The spinless Salpeter equation for a particle of mass 1 in the Pöschl–Teller well

In the continuum in three dimensions (ħ = c = 1), H = √(p² + 1) + V(r), with V = −1.2 sech²(0.1r). Bound the lowest level E for ℓ = 0, 1 and 3. Gaps are relative to the binding energy below 1.

Bounds are rounded outwards (lower ones down, upper ones up). Gaps and other percentages come from the printed numbers.

Two local substitutes for the root give lower bounds. One is Herbst's inequality, which in the sector ℓ is |p| ≥ C/r with C = 2Γ(ℓ/2 + 1)²/Γ(ℓ/2 + ½)². It's applied after √(p² + 1) ≥ s|p| + √(1 − s²) for any s in [0, 1]. The other uses that the square root is operator monotone: for any φ(r), 1 + p² ≥ M = 1 + φ′ + (2ℓ + 2)φ/r − φ², so H ≥ V + √M if M ≥ 0. From above, the root lies below each tangent (1 + p² + μ²)/(2μ), which gives a Schrödinger operator, and Ritz's method can take it exactly in momentum space. All bounds are proved in interval arithmetic. Brackets show the gap to the best bound on the other side.

For ℓ = 0, where the binding energy is about 0.988 (uncertified):
- With C = 2/π and s = 0.3, V + 0.3C/r ≥ −1.0578, with its minimum at r ≈ 2.0, and the mass adds about 0.9539, so E ≥ −0.104 (12%).
- φ = 16r/(100 + r²) gives M = 1 + 48/(100 + r²) − 288r²/(100 + r²)² and E ≥ 0.0069 (0.50%), tightest at r ≈ 3.4.
- φ = 7.2r/(100 + r²) + 0.847r/√(100 + r²) gives M = 1 + 2.541/√(100 + r²) + 21.6/(100 + r²) − 0.717409r²/(100 + r²) − 13.0438r²/(100 + r²)^(3/2) − 66.24r²/(100 + r²)² and E ≥ 0.0104 (0.15%), tightest at r ≈ 3.0.
- The best φ solves a Klein–Gordon problem: a validated node count shows 1 + p² ≥ max(0.01152 − V, 0)², so E ≥ 0.01152 (0.035%).
- The nonrelativistic tangent μ = 1 adds 1 to the level of p²/2 + V, at most −0.979999, so E ≤ 0.02001 (0.86%).
- The tangent μ = 1.1 adds about 1.004545 to the level of p²/2.2 + V, at most −0.989694, so E ≤ 0.01486 (0.34%).
- The radial function e^(−0.51r) has ⟨V⟩ ≈ −1.082425 and ⟨p²⟩ = 0.2601, so Jensen's inequality would put its kinetic term below 1.122542. Its momentum density, ∝ p²/(p² + 0.2601)⁴, gives about 1.112633, so E ≤ 0.03021 (1.9%).
- Polynomials of 4, 6 and 8 terms times e^(−1.5r) give E ≤ 0.0145540, 0.0118692 and 0.0118688 (3.1 s).
So 0.01152 ≤ E ≤ 0.0118688, a gap of 0.035%. The last Ritz step gained 0.11% of that.

For ℓ = 1, where the binding energy is about 0.859 (uncertified):
- With C = π/2 and s = 0.44, V + 0.44C/r ≥ −0.8691, with its minimum at r ≈ 3.2, and the mass adds about 0.8980, so E ≥ 0.028 (13%).
- φ = 16.6r/(100 + r²) gives M = 1 + 83/(100 + r²) − 308.76r²/(100 + r²)² and E ≥ 0.1344 (0.80%), tightest at r ≈ 4.1.
- φ = 7.4r/(100 + r²) + 0.873r/√(100 + r²) gives M = 1 + 4.365/√(100 + r²) + 37/(100 + r²) − 0.762129r²/(100 + r²) − 13.7934r²/(100 + r²)^(3/2) − 69.56r²/(100 + r²)² and E ≥ 0.1393 (0.23%), tightest at r ≈ 3.9.
- The best φ gives E ≥ 0.14087 (0.050%).
- The nonrelativistic tangent μ = 1 adds 1 to the level of p²/2 + V, at most −0.841788, so E ≤ 0.15822 (2.0%).
- The tangent μ = 1.17 adds about 1.012350 to the level of p²/2.34 + V, at most −0.866807, so E ≤ 0.14555 (0.54%).
- The radial function r e^(−0.63r) has ⟨V⟩ ≈ −1.014319 and ⟨p²⟩ = 0.3969, so Jensen's inequality would put its kinetic term below 1.181906. Its momentum density, ∝ p⁴/(p² + 0.3969)⁶, gives about 1.171466, so E ≤ 0.15715 (1.9%).
- Polynomials of 4, 6 and 8 terms times r e^(−1.2r) give E ≤ 0.1415480, 0.1413023 and 0.1412953 (3.4 s).
So 0.14087 ≤ E ≤ 0.1412953, a gap of 0.050%. The last Ritz step gained 1.6% of that.

For ℓ = 3, where the binding energy is about 0.624 (uncertified):
- With C = 9π/8 and s = 0.59, V + 0.59C/r ≥ −0.5269, with its minimum at r ≈ 4.9, and the mass adds about 0.8074, so E ≥ 0.280 (15%).
- φ = 18r/(100 + r²) gives M = 1 + 162/(100 + r²) − 360r²/(100 + r²)² and E ≥ 0.3662 (1.5%), tightest at r ≈ 5.6.
- φ = 9.9r/(100 + r²) + 27.4r/(400 + r²) gives M = 1 + 89.1/(100 + r²) + 246.6/(400 + r²) − 117.81r²/(100 + r²)² − 542.52r²/((100 + r²)(400 + r²)) − 805.56r²/(400 + r²)² and E ≥ 0.3744 (0.23%), tightest at r ≈ 5.3.
- The best φ gives E ≥ 0.37542 (0.070%).
- The nonrelativistic tangent μ = 1 adds 1 to the level of p²/2 + V, at most −0.586426, so E ≤ 0.41358 (6.1%).
- The tangent μ = 1.27 adds about 1.028701 to the level of p²/2.54 + V, at most −0.647069, so E ≤ 0.38164 (1.0%).
- The radial function r³ e^(−0.81r) has ⟨V⟩ ≈ −0.889015 and ⟨p²⟩ = 0.6561, so Jensen's inequality would put its kinetic term below 1.286896. Its momentum density, ∝ p⁸/(p² + 0.6561)¹⁰, gives about 1.275482, so E ≤ 0.38647 (1.8%).
- Polynomials of 4, 6 and 8 terms times r³ e^(−1.5r) give E ≤ 0.3762846, 0.3758572 and 0.3758564 (3.5 s).
So 0.37542 ≤ E ≤ 0.3758564, a gap of 0.070%. The last Ritz step gained 0.18% of that.

The step from ℓ = 0 to ℓ = 1 is therefore between 0.12900 and 0.12978.